XY network of seven spins with a uniform cavity mode

With Pauli matrices X, Y, Z, and no cut-off on the quanta, whose energy is the unit,
H = h + a†a + gV(a + a†), g = 0.3,
h = 0.5(X₁X₂ + Y₁Y₂ + X₂X₃ + Y₂Y₃ + X₂X₆ + Y₂Y₆ + X₃X₄ + Y₃Y₄ + X₄X₅ + Y₄Y₅ + X₄X₇ + Y₄Y₇ + X₅X₆ + Y₅Y₆ + X₆X₇ + Y₆Y₇),
V = X₁ + X₂ + X₃ + X₄ + X₅ + X₆ + X₇.
Enclose the lowest energy E.

Bounds are rounded outwards (lower ones down, upper ones up). Gaps come from the printed numbers.

h has the lowest level −4.4897. With |A|² = A†A, dropping |a + gV|² leaves h − 0.09V² ≥ −4.653, where
V² = 7 + 2(X₁X₂ + X₁X₃ + X₁X₄ + X₁X₅ + X₁X₆ + X₁X₇ + X₂X₃ + X₂X₄ + X₂X₅ + X₂X₆ + X₂X₇ + X₃X₄ + X₃X₅ + X₃X₆ + X₃X₇ + X₄X₅ + X₄X₆ + X₄X₇ + X₅X₆ + X₅X₇ + X₆X₇).
The bound ignores the commutators
C = [h, V] = −i(Y₁Z₂ + Z₁Y₂ + Y₂Z₃ + Z₂Y₃ + Y₂Z₆ + Z₂Y₆ + Y₃Z₄ + Z₃Y₄ + Y₄Z₅ + Z₄Y₅ + Y₄Z₇ + Z₄Y₇ + Y₅Z₆ + Z₅Y₆ + Y₆Z₇ + Z₆Y₇),
D = [V, C] = −4(Y₁Y₂ − Z₁Z₂ + Y₂Y₃ − Z₂Z₃ + Y₂Y₆ − Z₂Z₆ + Y₃Y₄ − Z₃Z₄ + Y₄Y₅ − Z₄Z₅ + Y₄Y₇ − Z₄Z₇ + Y₅Y₆ − Z₅Z₆ + Y₆Y₇ − Z₆Z₇),
C†C = 16 + 2(X₁X₂ + Y₁Y₃ + Z₁Z₃ + Y₁Y₆ + Z₁Z₆ + X₂X₃ + Y₂Y₄ + Z₂Z₄ + Y₂Y₅ + Z₂Z₅ + X₂X₆ + Y₂Y₇ + Z₂Z₇ + X₃X₄ + Y₃Y₅ + Z₃Z₅ + Y₃Y₆ + Z₃Z₆ + Y₃Y₇ + Z₃Z₇ + X₄X₅ + X₄X₇ + X₅X₆ + X₆X₇) + 4(Y₄Y₆ + Z₄Z₆ + Y₅Y₇ + Z₅Z₇) + 2(Y₁Z₂Y₃Z₄ + Y₁Z₂Z₃Y₄ + Z₁Y₂Y₃Z₄ + Z₁Y₂Z₃Y₄ + Y₁Z₂Y₄Z₅ + Y₁Z₂Z₄Y₅ + Z₁Y₂Y₄Z₅ + Z₁Y₂Z₄Y₅ + Y₁Z₂Y₄Z₇ + Y₁Z₂Z₄Y₇ + Z₁Y₂Y₄Z₇ + Z₁Y₂Z₄Y₇ + Y₁Z₂Y₅Z₆ + Y₁Z₂Z₅Y₆ + Z₁Y₂Y₅Z₆ + Z₁Y₂Z₅Y₆ + Y₁Z₂Y₆Z₇ + Y₁Z₂Z₆Y₇ + Z₁Y₂Y₆Z₇ + Z₁Y₂Z₆Y₇ + Y₂Z₃Y₄Z₅ + Y₂Z₃Z₄Y₅ + Z₂Y₃Y₄Z₅ + Z₂Y₃Z₄Y₅ + Y₂Y₃Z₄Z₆ + Y₂Z₃Y₄Z₆ + Z₂Y₃Z₄Y₆ + Z₂Z₃Y₄Y₆ + Y₂Z₃Y₄Z₇ + Y₂Z₃Z₄Y₇ + Z₂Y₃Y₄Z₇ + Z₂Y₃Z₄Y₇ + Y₂Z₃Y₅Z₆ + Y₂Z₃Z₅Y₆ + Z₂Y₃Y₅Z₆ + Z₂Y₃Z₅Y₆ + Y₂Z₃Y₆Z₇ + Y₂Z₃Z₆Y₇ + Z₂Y₃Y₆Z₇ + Z₂Y₃Z₆Y₇ + Y₂Y₄Z₅Z₆ + Y₂Z₄Y₅Z₆ + Z₂Y₄Z₅Y₆ + Z₂Z₄Y₅Y₆ + Y₂Y₄Z₆Z₇ + Y₂Z₄Z₆Y₇ + Z₂Y₄Y₆Z₇ + Z₂Z₄Y₆Y₇ + Y₃Z₄Y₅Z₆ + Y₃Z₄Z₅Y₆ + Z₃Y₄Y₅Z₆ + Z₃Y₄Z₅Y₆ + Y₃Z₄Y₆Z₇ + Y₃Z₄Z₆Y₇ + Z₃Y₄Y₆Z₇ + Z₃Y₄Z₆Y₇ + Y₄Y₅Z₆Z₇ + Y₄Z₅Z₆Y₇ + Z₄Y₅Y₆Z₇ + Z₄Z₅Y₆Y₇) + 4(Y₄Z₅Y₆Z₇ + Z₄Y₅Z₆Y₇).

Eigenstates have ⟨[H, Va]⟩ = ⟨(C − V)a − gV²⟩ = 0. Adding cg times this and its adjoint turns the square into |a + g(1 − c)V − gcC|², and leaves h − g²[(1 + c²)V² − c(1 − c)D + c²C†C]. Its lowest level, a lower bound on E for any c, is at least −4.622 at c = 0.05, −4.605 at 0.1, −4.599 at 0.15, −4.604 at 0.2 and −4.620 at 0.25 (near the best of eleven values tried, 60 ms in all). For c = 0.15 the operator is
h − 0.092025V² + 0.011475D − 0.002025C†C.

The adiabatic bound works with the coordinate q = (a + a†)/2 instead. The zero-point energy of an oscillator of frequency κ gives a†a ≥ (1 − κ²)q² − (1 − κ)/2, and what is left can be minimized at each q. The lowest level of h + 0.6qV is concave in q, so it lies above its chords, and its slope is at most 4.2 in size. At q = 0, ±0.4, …, ±2.8 it is at least −4.49, −4.718, −4.965, −5.384, −6.064, −6.76, −7.474, −8.508. With κ = 0.65 the worst piece is −4.471 − 0.6175q + 0.5775q² − 0.175, at q ≈ 0.535, so E ≥ −4.812. A finer and wider grid gives −4.809 at κ = 0.65, and a coherent state at q = 0.3 gives E ≤ −4.569.

Ritz gives −4.5731 with 1 quantum, −4.5815 with 2 and −4.582616 with 4. From below, E ≥ x if every 128×128 pivot Fₙ = h + n − x − (n + 1)g²VFₙ₊₁⁻¹V is positive, where a completed square shows Fₙ ≥ n/2 for large n. With that and Ritz at 26 quanta, E is in [−4.5826418, −4.5826417] (0.5 s). Relative to the shift from h's level (≈ 0.0929) the gaps are 76% (square), 18% (commutator) and 244% (adiabatic).

uncertified means | h | V² | D | C†C
lowest level at c = 0 | −4.45 | 2.21 | 8.17 | 14.16
at c = 0.15 | −4.48 | 1.86 | 6.80 | 13.82
Ritz state, with ⟨a†a⟩ ≈ 0.087 | −4.47 | 1.70 | 6.02 | 13.74

As g varies, with the lower bounds on the left:
g | square | commutator (c) | adiabatic (κ) | E | coherent state
0.075 | −4.499 | −4.497 (0.15) | −4.561 (0.93) | [−4.496, −4.495] | −4.494
0.15 | −4.526 | −4.516 (0.15) | −4.636 (0.85) | [−4.513, −4.512] | −4.508
0.225 | −4.574 | −4.549 (0.15) | −4.719 (0.8) | [−4.541, −4.540] | −4.532
0.3 | −4.653 | −4.599 (0.15) | −4.809 (0.65) | [−4.583, −4.582] | −4.569
0.45 | −6.358 | −6.276 (0.05) | −6.670 (0.05) | [−6.186, −6.185] | −6.169
0.6 | −13.819 | −13.790 (0.03) | −14.258 (0) | [−13.760, −13.759] | −13.752